Lattice gas on the Shastry–Sutherland lattice, with a hard core, V₅, V₆, V₇ and V₈

The infinite Shastry–Sutherland lattice has sites (1,−2), (−2,−1), (2,1), (−1,2), repeated with periods (6,0) and (0,6), with metric R² = x² + y². Each site has an occupation n = 0 or 1, and H = Σ V nᵢnⱼ, counting each pair once, with couplings labelled by symmetry class. No two particles may form a pair of class 1, 2, 3 or 4.

class | R² | example | pairs per site
1 | 8 | (4,−1) to (2,1) | 1/2
2 | 10 | (2,1) to (−1,2) | 2
3 | 20 | (−2,−1) to (2,1) | 1
4 | 32 | (1,−2) to (5,2) | 1/2
5 | 34 | (1,−2) to (−4,1) | 2
6 | 36 | (−4,1) to (2,1) | 2
7 | 58 | (−5,−2) to (2,1) | 2
8 | 68 | (4,−1) to (−4,1) | 1

Bound the least energy per site E₀ at each density θ from 0 to close packing, for (V₅, V₆, V₇, V₈) = (−6, 5, 5, 4), (10, 9, −5, −1), (5, 3, 2, −3) and (5, 4, −4, 2).

With spatial averages θ = ⟨n⟩ and P = ⟨nᵢnⱼ⟩, the energy per site is E = 2V₅P₅ + 2V₆P₆ + 2V₇P₇ + V₈P₈. An inequality that holds in every state of a small cluster can be averaged over all the cluster's symmetry images. That makes it a linear constraint on these moments in any configuration, periodic or not. Below, a, b, c, … are the values on a cluster's sites, in order, and brackets give the classes of their pairs. Coexisting domains of two structures attain the chord between their points (θ, E). Kanamori's method proves a chord to be E₀ by writing E minus the chord as a sum of nonnegative terms.

For (−6, 5, 5, 4), E = −12P₅ + 10P₆ + 10P₇ + 4P₈. A search of periodic cells suggests these structures, with moments (θ, P₅, P₆, P₇, P₈):
I: the empty lattice; (0, 0, 0, 0, 0); E = 0
II: particles only where 3x + 2y ≡ 1, 2, 10 mod 30 (20-site cell); (3/20, 1/20, 0, 0, 0); E = −3/5
III: particles only where y ≡ 0 mod 5 (20-site cell); (1/5, 1/10, 1/10, 0, 0); E = −1/5
IV: particles only where y ≡ 1, 8 mod 12 (8-site cell); (1/4, 1/8, 1/8, 1/8, 0); E = 1

On the 4-site cluster a (−2,−1), b (4,−1), c (−4,1), d (1,4) [ac excluded; ad, bd, cd in class 5; ab in 6; bc in 8], the integer N = a+b+c−d has ⟨N⟩ = 2θ and ⟨N²⟩ = 4θ − 6P₅ + 2P₆ + 2P₈, so N(N−1) ≥ 0 gives L₁ = θ − 3P₅ + P₆ + P₈ ≥ 0.
Chord I–II is exact, as E + 4θ = 4L₁ + 6P₆ + 10P₇ ≥ 0.
On the 10-site cluster a (2,−5), b (1,−2), c (−2,−1), d (4,−1), e (2,1), f (8,1), g (−1,2), k (5,2), l (1,4), m (4,5), add these lines, whose means follow the arrows:
  −(a + b + d + e + f + k) → −6θ
  −(cl + gm) → −2P₅
  ae + cd + dm + ef → 4P₆
  ag + ak + bf + fl → 4P₇
  af − cm → 0, in a further class 9, with R² = 72
Over 43 allowed states the least sum is −1, so L₂ = 1 − 6θ − 2P₅ + 4P₆ + 4P₇ ≥ 0.
Chord II–III is exact, as E − (8θ − 9/5) = (14/5)L₁ + (9/5)L₂ + (14/5)P₇ + (6/5)P₈ ≥ 0.
On (4,−1), (−1,2), (1,4) [bc excluded; ab, ac in 5], (b+c−a)(b+c−a−1) ≥ 0 gives L₃ = θ − 2P₅ ≥ 0.
On a (1,−2), b (2,1), c (−1,2), d (5,2), e (1,4), f (−2,5) [ab, ac, ad, bc, bd, be, bf, ce, cf, de, ef excluded; ae, cd in 6; af, df in 7], N = a+b+c+d+e+f has ⟨N⟩ = 6θ and ⟨N²⟩ = 6θ + 4P₆ + 4P₇, so (N−1)(N−2) ≥ 0 gives L₄ = 1 − 6θ + 2P₆ + 2P₇ ≥ 0.
Chord III–IV is exact, as E − (24θ − 5) = 6L₃ + 5L₄ + 4P₈ ≥ 0.
On (1,−2), (2,1), (8,1) [ab excluded; bc in 6; ac in 7], (a+b−c)(a+b−c−1) ≥ 0 gives L₅ = θ − P₆ − P₇ ≥ 0.
Also 1/4 − θ = (1/4)L₄ + (1/2)L₅, so IV is close-packed.

So at chemical potential μ the ground state has θ = 3/20 for −4 < μ < 8 and θ = 1/5 for 8 < μ < 24. A linear program at fixed θ also bounds E₀, starting from the range that the one-site moment leaves each term alone (Fréchet's inequalities). The table gives its bound at the θ of II, III and IV as larger clusters are admitted, and the worst gap there, relative to |E| = 1 of IV.

θ | 3/20 | 1/5 | 1/4 | gap
each term alone (Fréchet) | −9/5 | −12/5 | −3 | 400%
plus L on ≤ 3 sites | −9/10 | −6/5 | −3/2 | 250%
plus L on ≤ 4 sites | −3/5 | −4/5 | −1 | 200%
plus L on ≤ 6 sites | −3/5 | −1/5 | 1 | 0
plus L on ≤ 10 sites | −3/5 | −1/5 | 1 | 0

For (10, 9, −5, −1), E = 20P₅ + 18P₆ − 10P₇ − P₈. The candidates are:
I: θ = 0, E = 0
V: particles only at (−7,−10), (4,−7), (−5,−2), (2,1), (10,5), (−1,8), (8,13), (1,16), with periods (18,0), (0,30) (60-site cell); (2/15, 0, 0, 1/15, 1/15); E = −11/15
VI: particles only where 4x + y ≡ 0, 5 mod 15 (20-site cell); (3/20, 0, 0, 1/20, 1/10); E = −3/5
VII: particles only where y ≡ 1, 8 mod 15 (20-site cell); (1/5, 0, 1/10, 1/10, 1/10); E = 7/10
IV: θ = 1/4, E = 7/2

On (1,−2), (5,2), (−2,5) [ab excluded; ac, bc in 7], (a+b−c)(a+b−c−1) ≥ 0 gives L₆ = θ − 2P₇ ≥ 0.
On a (−1,−4), b (7,−2), c (5,2), d (1,4) [bc, cd excluded; ab, ad in 8; bd in 9; ac in a further class 9′, with R² = 72], N = b+c+d−a has ⟨N⟩ = 2θ and ⟨N²⟩ = 4θ − 4P₈ + 2P₉ − 2P₉′, so N(N−1) ≥ 0 gives θ − 2P₈ + P₉ − P₉′ ≥ 0. On a (−5,−2), b (4,−1), c (2,1), d (−2,5) [bc, cd excluded; ac, ad in 7; bd in 9′; ab in a further class 11, with R² = 82], N = b+c+d−a has ⟨N⟩ = 2θ and ⟨N²⟩ = 4θ − 4P₇ + 2P₉′ − 2P₁₁, so N(N−1) ≥ 0 gives θ − 2P₇ + P₉′ − P₁₁ ≥ 0. On a (−4,1), b (2,1), c (5,2), d (−1,8) [bc excluded; ab in 6; ad, bd in 7; cd in 9; ac in 11], N = a+b+c−d has ⟨N⟩ = 2θ and ⟨N²⟩ = 4θ + 2P₆ − 4P₇ − 2P₉ + 2P₁₁, so N(N−1) ≥ 0 gives θ + P₆ − 2P₇ − P₉ + P₁₁ ≥ 0. Adding these three cancels P₉, P₉′ and P₁₁ and leaves L₇ = 3θ + P₆ − 4P₇ − 2P₈ ≥ 0.
Chord I–V is exact, as E + (11/2)θ = 4L₆ + (1/2)L₇ + 20P₅ + (35/2)P₆ ≥ 0.
On a (−1,−4), b (1,−2), c (−2,−1), d (4,−1), e (−4,1), f (2,1), g (−1,2), k (5,2), l (1,4), m (−2,5), add:
  m − (a + b + c + d + e + f + g + l) → −7θ
  ad + ae + af + be + cl + dg + dl + el → 8P₅
  ag + bl + cd + cm + ef → 5P₆
  −bm − 2km → −3P₇
  al + de → 2P₈
  ak − dm → 0, in class 9′
Over 49 allowed states the least sum is −1, so L₈ = 1 − 7θ + 8P₅ + 5P₆ − 3P₇ + 2P₈ ≥ 0.
On a (−1,−4), b (5,−4), c (1,−2), d (7,−2), e (−2,−1), f (4,−1), g (−4,1), k (2,1), l (−1,2), m (5,2), o (1,4), p (4,5), add:
  2p + e − (b + c + f + k + l + m + o) → −4θ
  ag + ak + bk + cg + fl + fo → 6P₅
  2(bm + cd) + al + co + lm − ef → 6P₆
  −(be + em) − 2(cp + dp) → −6P₇
  −ad → −P₈
  bl + do − 2ep → 0, in class 9
  bo − gp → 0, in a further class 10, with R² = 80
Over 114 allowed states the least sum is −1, so L₉ = 1 − 4θ + 6P₅ + 6P₆ − 6P₇ − P₈ ≥ 0.
Chord V–VI is exact, as E − (8θ − 9/5) = (4/15)L₈ + (23/15)L₉ + (26/3)P₅ + (112/15)P₆ ≥ 0.
On a (1,−2), b (−2,−1), c (4,−1), d (−4,1), e (2,1), f (−1,2), g (5,2), k (1,4), l (−2,5), add:
  −(a + b + c + d + e + f + k) → −7θ
  ad + bk + cf + ck + dk → 5P₅
  ak + bc + bl + de → 4P₆
  −gl → −P₇
  cd → P₈
Over 31 allowed states the least sum is −1, so L₁₀ = 1 − 7θ + 5P₅ + 4P₆ − P₇ + P₈ ≥ 0.
On a (1,−2), b (7,−2), c (−2,−1), d (4,−1), e (−4,1), f (2,1), g (−1,2), k (5,2), l (1,4), m (−2,5), o (4,5), add:
  e + o − (a + b + c + d + f + g + l) → −5θ
  bf + cl + dg + dl → 4P₅
  2ab + al + cd + cm − ef → 4P₆
  −(ao + bo + km) → −3P₇
  −de → −P₈
  bl − co → 0, in class 9
  bg − eo → 0, in class 10
  2bc − 2ek → 0, in class 11
Over 71 allowed states the least sum is −1, so L₁₁ = 1 − 5θ + 4P₅ + 4P₆ − 3P₇ − P₈ ≥ 0.
Chord VI–VII is exact, as E − (26θ − 9/2) = (7/4)L₁₀ + (11/4)L₁₁ + (1/4)P₅ ≥ 0.
On a (1,−2), b (4,−1), c (−4,1), d (2,1) [ab, ad, bd excluded; ac in 5; cd in 6; bc in 8], N = a+b−c+d has ⟨N⟩ = 2θ and ⟨N²⟩ = 4θ − 2P₅ − 2P₆ − 2P₈, so N(N−1) ≥ 0 gives L₁₂ = θ − P₅ − P₆ − P₈ ≥ 0.
On a (1,−2), b (4,−1), c (2,1), d (−1,2), e (5,2), f (1,4) [ab, ac, ad, ae, bc, be, cd, ce, cf, df, ef excluded; bd, bf in 5; af, de in 6], N = a+b+c+d+e+f has ⟨N⟩ = 6θ and ⟨N²⟩ = 6θ + 4P₅ + 4P₆, so (N−1)(N−2) ≥ 0 gives L₁₃ = 1 − 6θ + 2P₅ + 2P₆ ≥ 0.
Chord VII–IV is exact, as E − (56θ − 21/2) = 2L₅ + 4L₆ + L₁₂ + (21/2)L₁₃ ≥ 0.
So θ = 2/15 for −11/2 < μ < 8, θ = 3/20 for 8 < μ < 26 and θ = 1/5 for 26 < μ < 56. At θ = 1/4 the linear program's bound, with Fréchet's inequalities always kept, drops from 7/2 to 13/4 without L₅, 53/16 without L₁₂ and 35/16 without L₁₃. No other single L matters there.

For (5, 3, 2, −3), E = 10P₅ + 6P₆ + 4P₇ − 3P₈. The candidates are:
I: θ = 0, E = 0
VIII: particles only where x − y ≡ 1, 11 mod 24 (16-site cell); (1/8, 0, 0, 0, 1/8); E = −3/8
VI: θ = 3/20, E = −1/10
IX: particles only where x − y ≡ 2 mod 3 (4-site cell); (1/4, 0, 1/4, 0, 0); E = 3/2

Chord I–VIII is exact, as E + 3θ = 3L₁₂ + 13P₅ + 9P₆ + 4P₇ ≥ 0.
On the sites of L₁₀, add:
  −(a + b + e + f + g + k + l) → −7θ
  bk + dk → 2P₅
  ak + bl + fg → 3P₆
  al + bg + gl → 3P₇
  −cd → −P₈
Over 31 allowed states the least sum is −1, so L₁₄ = 1 − 7θ + 2P₅ + 3P₆ + 3P₇ − P₈ ≥ 0.
On a (1,−2), b (−2,−1), c (4,−1), d (−4,1), e (2,1), f (−1,2), g (5,2), k (−5,4), l (1,4), m (−2,5), o (4,5), p (2,7), r (−1,8), add:
  d + p − (a + b + g + k + o + r) − 2(e + f + l + m) → −12θ
  bk + bl + cf + cl + fo + or − (ad + gp) → 4P₅
  al + bm + fg + fr + kl + mo − (de + ep) → 4P₆
  am + ek + er + gm → 4P₇
  −2(cd + cp) → −4P₈
  br + ko − (ap + dg) → 0, in class 11
Over 114 allowed states the least sum is −2, so L₁₅ = 1 − 6θ + 2P₅ + 2P₆ + 2P₇ − 2P₈ ≥ 0.
Chord VIII–VI is exact, as E − (11θ − 7/4) = (1/2)L₁₄ + (5/4)L₁₅ + (13/2)P₅ + 2P₆ ≥ 0.
On a (1,−2), b (−2,−1), c (4,−1), d (2,1), e (−1,2), f (5,2), g (1,4) [ab, ac, ad, ae, af, bd, be, cd, cf, de, df, dg, eg, fg excluded; bg, ce, cg in 5; ag, bc, ef in 6; bf in 7], N = a+b+c+d+e+f+g has ⟨N⟩ = 7θ and ⟨N²⟩ = 7θ + 6P₅ + 6P₆ + 2P₇, so (N−1)(N−2) ≥ 0 gives L₁₆ = 1 − 7θ + 3P₅ + 3P₆ + P₇ ≥ 0.
Chord VI–IX is exact, as E − (16θ − 5/2) = (3/2)L₁₅ + L₁₆ + 4P₅ ≥ 0.
So θ = 1/8 for −3 < μ < 11 and θ = 3/20 for 11 < μ < 16.

For (5, 4, −4, 2), E = 10P₅ + 8P₆ − 8P₇ + 2P₈. The candidates are:
I: θ = 0, E = 0
X: particles only at (−2,−7), (2,1), (−5,4), (5,8), with periods (18,0), (0,18) (36-site cell); (1/9, 0, 0, 1/18, 0); E = −4/9
V: θ = 2/15, E = −2/5
XI: particles only at (−1,−4), (10,−1), (2,1), (−5,4), with periods (6,12), (12,−12) (24-site cell); (1/6, 1/24, 0, 1/12, 1/24); E = −1/6
VII: θ = 1/5, E = 1/5
IV: θ = 1/4, E = 5/4

Chord I–X is exact, as E + 4θ = 4L₆ + 10P₅ + 8P₆ + 2P₈ ≥ 0.
Chord X–V is not proved: E − (2θ − 12/17) = (50/17)L₆ + (12/17)L₈ + (74/17)P₅ + (76/17)P₆ + (10/17)P₈ ≥ 0 falls 2/51 short, at moments (2/17, 0, 0, 1/17, 0) for which no structure was found.
On a (−1,−4), b (1,−2), c (−2,−1), d (4,−1), e (−4,1), f (2,1), g (−1,2), k (5,2), l (−5,4), m (1,4), o (−2,5), p (4,5), r (2,7), add:
  l − (c + d + e + f + g + m + p) → −6θ
  ad + af + cm + dg + dm + em + gp → 7P₅
  cd + co + dp + ef + fr + op → 6P₆
  −(bo + fl + ko + lr) → −4P₇
  de → P₈
  cp − bl → 0, in class 9
  ep − al → 0, in class 10
Over 137 allowed states the least sum is −1, so L₁₇ = 1 − 6θ + 7P₅ + 6P₆ − 4P₇ + P₈ ≥ 0.
Chord V–XI is exact, as E − (7θ − 4/3) = (5/3)L₆ + (2/3)L₈ + (2/3)L₁₇ + (2/3)P₆ ≥ 0.
Chord XI–VII is exact, as E − (11θ − 2) = 3L₆ + 2L₁₀ ≥ 0.
On the sites of L₁₀, add:
  −(c + d + e + f + k) → −5θ
  cf + ck + dk → 3P₅
  bl + de → 2P₆
  −(al + bg + gl) → −3P₇
  cd → P₈
Over 31 allowed states the least sum is −1, so L₁₈ = 1 − 5θ + 3P₅ + 2P₆ − 3P₇ + P₈ ≥ 0.
Chord VII–IV is exact, as E − (21θ − 4) = L₆ + 2L₁₃ + 2L₁₈ ≥ 0.
So θ = 1/6 for 7 < μ < 11 and θ = 1/5 for 11 < μ < 21. This leaves out the structures next to an unproved chord. At θ = 1/4 the linear program's bound drops from 5/4 to 19/16 without L₁₃. No other single L matters there.

The searches whose results were kept took 1 s, with candidate clusters and inequalities already listed.